Kerr modes with pair creation on a square

The a are boson annihilation operators, with no limit on the numbers n = a†a. Enclose the lowest eigenvalue E₀ of
  (a) H = −2a₁†a₁ − 2a₂†a₂ − 2a₃†a₃ − 2a₄†a₄ + a₁†²a₁² + a₂†²a₂² + a₃†²a₃² + a₄†²a₄² − (6a₁ + 6a₂ + 6a₃ + 6a₄ + a₁a₂ + a₁a₄ + a₂a₃ + a₃a₄ + h.c.)
  (b) H = −2a₁†a₁ − 2a₂†a₂ − 2a₃†a₃ − 2a₄†a₄ + a₁†²a₁² + a₂†²a₂² + a₃†²a₃² + a₄†²a₄² − (8a₁ + 8a₂ + 8a₃ + 8a₄ + a₁a₂ + a₁a₄ + a₂a₃ + a₃a₄ + h.c.)
  (c) H = a₁†a₁ + a₂†a₂ + a₃†a₃ + a₄†a₄ + a₁†²a₁² + a₂†²a₂² + a₃†²a₃² + a₄†²a₄² − (3a₁ + 3a₂ + 3a₃ + 3a₄ + 6a₁a₂ + 6a₁a₄ + 6a₂a₃ + 6a₃a₄ + h.c.)
  (d) H = 4a₁†a₁ + 4a₂†a₂ + 4a₃†a₃ + 4a₄†a₄ + a₁†²a₁² + a₂†²a₂² + a₃†²a₃² + a₄†²a₄² − (12a₁ + 12a₂ + 12a₃ + 12a₄ + 6a₁a₂ + 6a₁a₄ + 6a₂a₃ + 6a₃a₄ + h.c.)

(a) With |A|² = A†A, put each term that changes the n's into a square:
  |a₁ − a₂†|² = 1 + a₁†a₁ + a₂†a₂ − (a₁a₂ + h.c.)
  |a₁ − a₄†|² = 1 + a₁†a₁ + a₄†a₄ − (a₁a₄ + h.c.)
  |a₂ − a₃†|² = 1 + a₂†a₂ + a₃†a₃ − (a₂a₃ + h.c.)
  |a₃ − a₄†|² = 1 + a₃†a₃ + a₄†a₄ − (a₃a₄ + h.c.)
  3|−2 + a₁|² = 12 + 3a₁†a₁ − (6a₁ + h.c.)
  3|−2 + a₂|² = 12 + 3a₂†a₂ − (6a₂ + h.c.)
  3|−2 + a₃|² = 12 + 3a₃†a₃ − (6a₃ + h.c.)
  3|−2 + a₄|² = 12 + 3a₄†a₄ − (6a₄ + h.c.)
Since a†²a² = n(n − 1), what is left is −52 and a function of each whole number n:
  n₁(n₁ − 1) − 7n₁ ≥ −16, at n₁ = 4
  n₂(n₂ − 1) − 7n₂ ≥ −16, at n₂ = 4
  n₃(n₃ − 1) − 7n₃ ≥ −16, at n₃ = 4
  n₄(n₄ − 1) − 7n₄ ≥ −16, at n₄ = 4
The squares are nonnegative, so adding all this gives E₀ ≥ −116.

For an upper bound, take coherent states with α = (2, 2, 2, 2), which replace each a and a† by its α. Then ⟨H⟩ = −2·4 − 2·4 − 2·4 − 2·4 + 16 + 16 + 16 + 16 − 12·2 − 12·2 − 12·2 − 12·2 − 2·4 − 2·4 − 2·4 − 2·4 = −96.

Hence −116 ≤ E₀ ≤ −96, a gap of 21% of the trial energy's depth below the vacuum (at 0).

(b) Take
  |a₁ − a₂†|² = 1 + a₁†a₁ + a₂†a₂ − (a₁a₂ + h.c.)
  |a₁ − a₄†|² = 1 + a₁†a₁ + a₄†a₄ − (a₁a₄ + h.c.)
  |a₂ − a₃†|² = 1 + a₂†a₂ + a₃†a₃ − (a₂a₃ + h.c.)
  |a₃ − a₄†|² = 1 + a₃†a₃ + a₄†a₄ − (a₃a₄ + h.c.)
  4|−2 + a₁|² = 16 + 4a₁†a₁ − (8a₁ + h.c.)
  4|−2 + a₂|² = 16 + 4a₂†a₂ − (8a₂ + h.c.)
  4|−2 + a₃|² = 16 + 4a₃†a₃ − (8a₃ + h.c.)
  4|−2 + a₄|² = 16 + 4a₄†a₄ − (8a₄ + h.c.)
What is left is −68 and
  n₁(n₁ − 1) − 8n₁ ≥ −20, at n₁ = 4
  n₂(n₂ − 1) − 8n₂ ≥ −20, at n₂ = 4
  n₃(n₃ − 1) − 8n₃ ≥ −20, at n₃ = 4
  n₄(n₄ − 1) − 8n₄ ≥ −20, at n₄ = 4
So E₀ ≥ −148.

For an upper bound, take coherent states with α = (2, 2, 2, 2). Then ⟨H⟩ = −2·4 − 2·4 − 2·4 − 2·4 + 16 + 16 + 16 + 16 − 16·2 − 16·2 − 16·2 − 16·2 − 2·4 − 2·4 − 2·4 − 2·4 = −128.

Hence −148 ≤ E₀ ≤ −128, a gap of 16% of the trial energy's depth below the vacuum (at 0).

(c) Take
  6|a₁ − a₂†|² = 6 + 6a₁†a₁ + 6a₂†a₂ − (6a₁a₂ + h.c.)
  6|a₁ − a₄†|² = 6 + 6a₁†a₁ + 6a₄†a₄ − (6a₁a₄ + h.c.)
  6|a₂ − a₃†|² = 6 + 6a₂†a₂ + 6a₃†a₃ − (6a₂a₃ + h.c.)
  6|a₃ − a₄†|² = 6 + 6a₃†a₃ + 6a₄†a₄ − (6a₃a₄ + h.c.)
  |−3 + a₁|² = 9 + a₁†a₁ − (3a₁ + h.c.)
  |−3 + a₂|² = 9 + a₂†a₂ − (3a₂ + h.c.)
  |−3 + a₃|² = 9 + a₃†a₃ − (3a₃ + h.c.)
  |−3 + a₄|² = 9 + a₄†a₄ − (3a₄ + h.c.)
What is left is −60 and
  n₁(n₁ − 1) − 12n₁ ≥ −42, at n₁ = 6
  n₂(n₂ − 1) − 12n₂ ≥ −42, at n₂ = 6
  n₃(n₃ − 1) − 12n₃ ≥ −42, at n₃ = 6
  n₄(n₄ − 1) − 12n₄ ≥ −42, at n₄ = 6
So E₀ ≥ −228.

For an upper bound, take coherent states with α = (2.5, 2.5, 2.5, 2.5). Then ⟨H⟩ = 6.25 + 6.25 + 6.25 + 6.25 + 39.0625 + 39.0625 + 39.0625 + 39.0625 − 6·2.5 − 6·2.5 − 6·2.5 − 6·2.5 − 12·6.25 − 12·6.25 − 12·6.25 − 12·6.25 = −178.75.

Hence −228 ≤ E₀ ≤ −178.75, a gap of 28% of the trial energy's depth below the vacuum (at 0).

(d) Take
  6|a₁ − a₂†|² = 6 + 6a₁†a₁ + 6a₂†a₂ − (6a₁a₂ + h.c.)
  6|a₁ − a₄†|² = 6 + 6a₁†a₁ + 6a₄†a₄ − (6a₁a₄ + h.c.)
  6|a₂ − a₃†|² = 6 + 6a₂†a₂ + 6a₃†a₃ − (6a₂a₃ + h.c.)
  6|a₃ − a₄†|² = 6 + 6a₃†a₃ + 6a₄†a₄ − (6a₃a₄ + h.c.)
  (6/5)|−5 + 2a₁|² = 30 + (24/5)a₁†a₁ − (12a₁ + h.c.)
  (6/5)|−5 + 2a₂|² = 30 + (24/5)a₂†a₂ − (12a₂ + h.c.)
  (6/5)|−5 + 2a₃|² = 30 + (24/5)a₃†a₃ − (12a₃ + h.c.)
  (6/5)|−5 + 2a₄|² = 30 + (24/5)a₄†a₄ − (12a₄ + h.c.)
What is left is −144 and
  n₁(n₁ − 1) − (64/5)n₁ ≥ −238/5, at n₁ = 7
  n₂(n₂ − 1) − (64/5)n₂ ≥ −238/5, at n₂ = 7
  n₃(n₃ − 1) − (64/5)n₃ ≥ −238/5, at n₃ = 7
  n₄(n₄ − 1) − (64/5)n₄ ≥ −238/5, at n₄ = 7
So E₀ ≥ −1672/5 = −334.4.

For an upper bound, take coherent states with α = (2.5, 2.5, 2.5, 2.5). Then ⟨H⟩ = 4·6.25 + 4·6.25 + 4·6.25 + 4·6.25 + 39.0625 + 39.0625 + 39.0625 + 39.0625 − 24·2.5 − 24·2.5 − 24·2.5 − 24·2.5 − 12·6.25 − 12·6.25 − 12·6.25 − 12·6.25 = −283.75.

Hence −334.4 ≤ E₀ ≤ −283.75, a gap of 18% of the trial energy's depth below the vacuum (at 0).